Three quarks of masses 3/2, 3 and 8 with linear forces alone

In the 3D continuum (ħ = 1), with no exchange symmetry imposed, H = p₁²/3 + p₂²/6 + p₃²/16 + Σ rᵢⱼ. Bound the lowest energy E at zero total momentum.

Final and intermediate bounds are rounded outwards (lower ones down, upper ones up), with their coefficients rounded in the safe direction. Gaps come from the printed numbers.

1. Sharing the kinetic energy. Each of these momenta is conjugate to its pair's separation, and is squared using p₁ + p₂ + p₃ = 0:
k₁₂ = 0.6p₁ − 0.4p₂, k₁₂² = 0.6p₁² + 0.4p₂² − 0.24p₃²
k₁₃ = 3p₁/4 − p₃/4, k₁₃² = 3p₁²/4 − 3p₂²/16 + p₃²/4
k₂₃ = 0.6p₂ − 0.4p₃, k₂₃² = −0.24p₁² + 0.6p₂² + 0.4p₃²
The kinetic energy is at least 0.291k₁₂² + 0.264k₁₃² + 0.165k₂₃², term by term:
p₁²: 0.6·0.291 + (3/4)·0.264 − 0.24·0.165 ≤ 1/3
p₂²: 0.4·0.291 − (3/16)·0.264 + 0.6·0.165 ≤ 1/6
p₃²: −0.24·0.291 + (1/4)·0.264 + 0.4·0.165 ≤ 1/16

2. The pairs. H is at least the sum of three pair Hamiltonians, each its ak² plus its potential. If φu > 0 and Q = r(h − ε)(φu)/φ ≥ 0, then h ≥ ε, by Barta's inequality. The polynomial u is the series solution of Q = 0, cut off and rounded down.
As 0.291 ≥ 1/3.44, pair 12 is at least h/3.44, with h = −∇² + 3.44r.
ε = 5.18, φ = exp(−2.9r): Q = −ru″ − (2 − 5.8r)u′ + (5.8 − 13.59r + 3.44r²)u.
Then u = 1 + 2.9r + 3.34r² + 1.84r³ gives Q ≥ 0.01r + 0.065r² + 7.273r³ − 13.52r⁴ + 6.329r⁵ ≥ 0, as 13.52² ≤ 4·7.273·6.329.
As 0.264 ≥ 1/3.79, pair 13 is at least h/3.79, with h = −∇² + 3.79r.
ε = 5.52, φ = exp(−3r): Q = −ru″ − (2 − 6r)u′ + (6 − 14.52r + 3.79r²)u.
Then u = 1 + 3r + 3.58r² + 2.05r³ gives Q ≥ 0.07r² + 8.588r³ − 16.20r⁴ + 7.769r⁵ ≥ 0, as 16.20² ≤ 4·8.588·7.769.
As 0.165 ≥ 1/6.07, pair 23 is at least h/6.07, with h = −∇² + 6.07r.
ε = 7.56, φ = exp(−3.5r): Q = −ru″ − (2 − 7r)u′ + (7 − 19.81r + 6.07r²)u.
Then u = 1 + 3.5r + 4.86r² + 3.23r³ gives Q ≥ 0.03r + 0.035r² + 15.40r³ − 34.49r⁴ + 19.60r⁵ ≥ 0, as 34.49² ≤ 4·15.40·19.60.
So E ≥ 5.18/3.44 + 5.52/3.79 + 7.56/6.07 ≥ 4.207.

3. A Gaussian. Take ψ = exp(−(2r₁₂² + 3r₁₃² + 5r₂₃²)/2), and read its coefficients as conductances, with Laplacian
L = [5, −2, −3; −2, 7, −5; −3, −5, 8].
With node 3 grounded, its inverse is [7, 2; 2, 5]/31.
The resistances Rᵢⱼ are 8 (12), 7 (13) and 5 (23), over 31. Each component of rᵢⱼ has the variance Rᵢⱼ/2, so ⟨r⟩ = 2√(R/π) and ⟨1/r⟩ = 2/√(πR), while ⟨pᵢ²⟩ = 3Lᵢᵢ/2. The kinetic energy is (3/4)(5/(3/2) + 7/3 + 8/8) = 5, and Σ⟨r⟩ = 2(√8 + √7 + √5)/√(31π) ≤ 1.5626.

4. The upper bound. Stretching that state by t gives ⟨H⟩ ≤ 5/t² + 1.5626t. At t = 1.86, E ≤ 4.352.

Result: 4.207 ≤ E ≤ 4.352. The gap is 10.0% of the trial state's kinetic energy, 5/1.86² ≈ 1.45. Exact pair levels, which guided each ε, would give 4.330, and a basis of Gaussians gives 4.342 (both uncertified).

Second case. With no exchange symmetry imposed, H = p₁²/3 + p₂²/6 + p₃²/16 + Σ (rᵢⱼ − 1/(10rᵢⱼ)).

1. Sharing the kinetic energy. As in the last case.

2. The pairs.
As 0.291 ≥ 1/3.44, pair 12 is at least h/3.44, with h = −∇² − 0.344/r + 3.44r.
ε = 4.73, φ = exp(−3r): Q = −ru″ − (2 − 6r)u′ + (5.656 − 13.73r + 3.44r²)u.
Then u = 1 + 2.82r + 3.18r² + 1.73r³ gives Q ≥ 0.016 + 0.05992r + 0.1074r² + 6.964r³ − 12.82r⁴ + 5.951r⁵ ≥ 0, as 12.82² ≤ 4·6.964·5.951.
As 0.264 ≥ 1/3.79, pair 13 is at least h/3.79, with h = −∇² − 0.379/r + 3.79r.
ε = 5.02, φ = exp(−3.1r): Q = −ru″ − (2 − 6.2r)u′ + (5.821 − 14.63r + 3.79r²)u.
Then u = 1 + 2.91r + 3.39r² + 1.91r³ gives Q ≥ 0.001 + 0.01111r + 0.06589r² + 8.077r³ − 15.10r⁴ + 7.238r⁵ ≥ 0, as 15.10² ≤ 4·8.077·7.238.
As 0.165 ≥ 1/6.07, pair 23 is at least h/6.07, with h = −∇² − 0.607/r + 6.07r.
ε = 6.60, φ = exp(−3.6r): Q = −ru″ − (2 − 7.2r)u′ + (6.593 − 19.56r + 6.07r²)u.
Then u = 1 + 3.29r + 4.30r² + 2.66r³ gives Q ≥ 0.013 + 0.01897r + 0.0675r² + 10.85r³ − 25.93r⁴ + 16.14r⁵ ≥ 0, as 25.93² ≤ 4·10.85·16.14.
So E ≥ 4.73/3.44 + 5.02/3.79 + 6.60/6.07 ≥ 3.786.

3. A Gaussian. Take ψ = exp(−(2r₁₂² + 3r₁₃² + 5r₂₃²)/2), and read its coefficients as conductances, with Laplacian
L = [5, −2, −3; −2, 7, −5; −3, −5, 8].
With node 3 grounded, its inverse is [7, 2; 2, 5]/31.
The resistances Rᵢⱼ are 8 (12), 7 (13) and 5 (23), over 31. The kinetic energy is (3/4)(5/(3/2) + 7/3 + 8/8) = 5, Σ⟨1/r⟩ = 2√(31/π)·(1/√8 + 1/√7 + 1/√5) ≥ 7.4054, and Σ⟨r⟩ = 2(√8 + √7 + √5)/√(31π) ≤ 1.5626.

4. The upper bound. Stretching that state by t gives ⟨H⟩ ≤ 5/t² + 1.5626t − 0.74054/t. At t = 1.77, E ≤ 3.944.

Result: 3.786 ≤ E ≤ 3.944. The gap is 9.9% of the trial state's kinetic energy, 5/1.77² ≈ 1.60. Exact pair levels would give 3.909, and a basis of Gaussians gives 3.925 (both uncertified).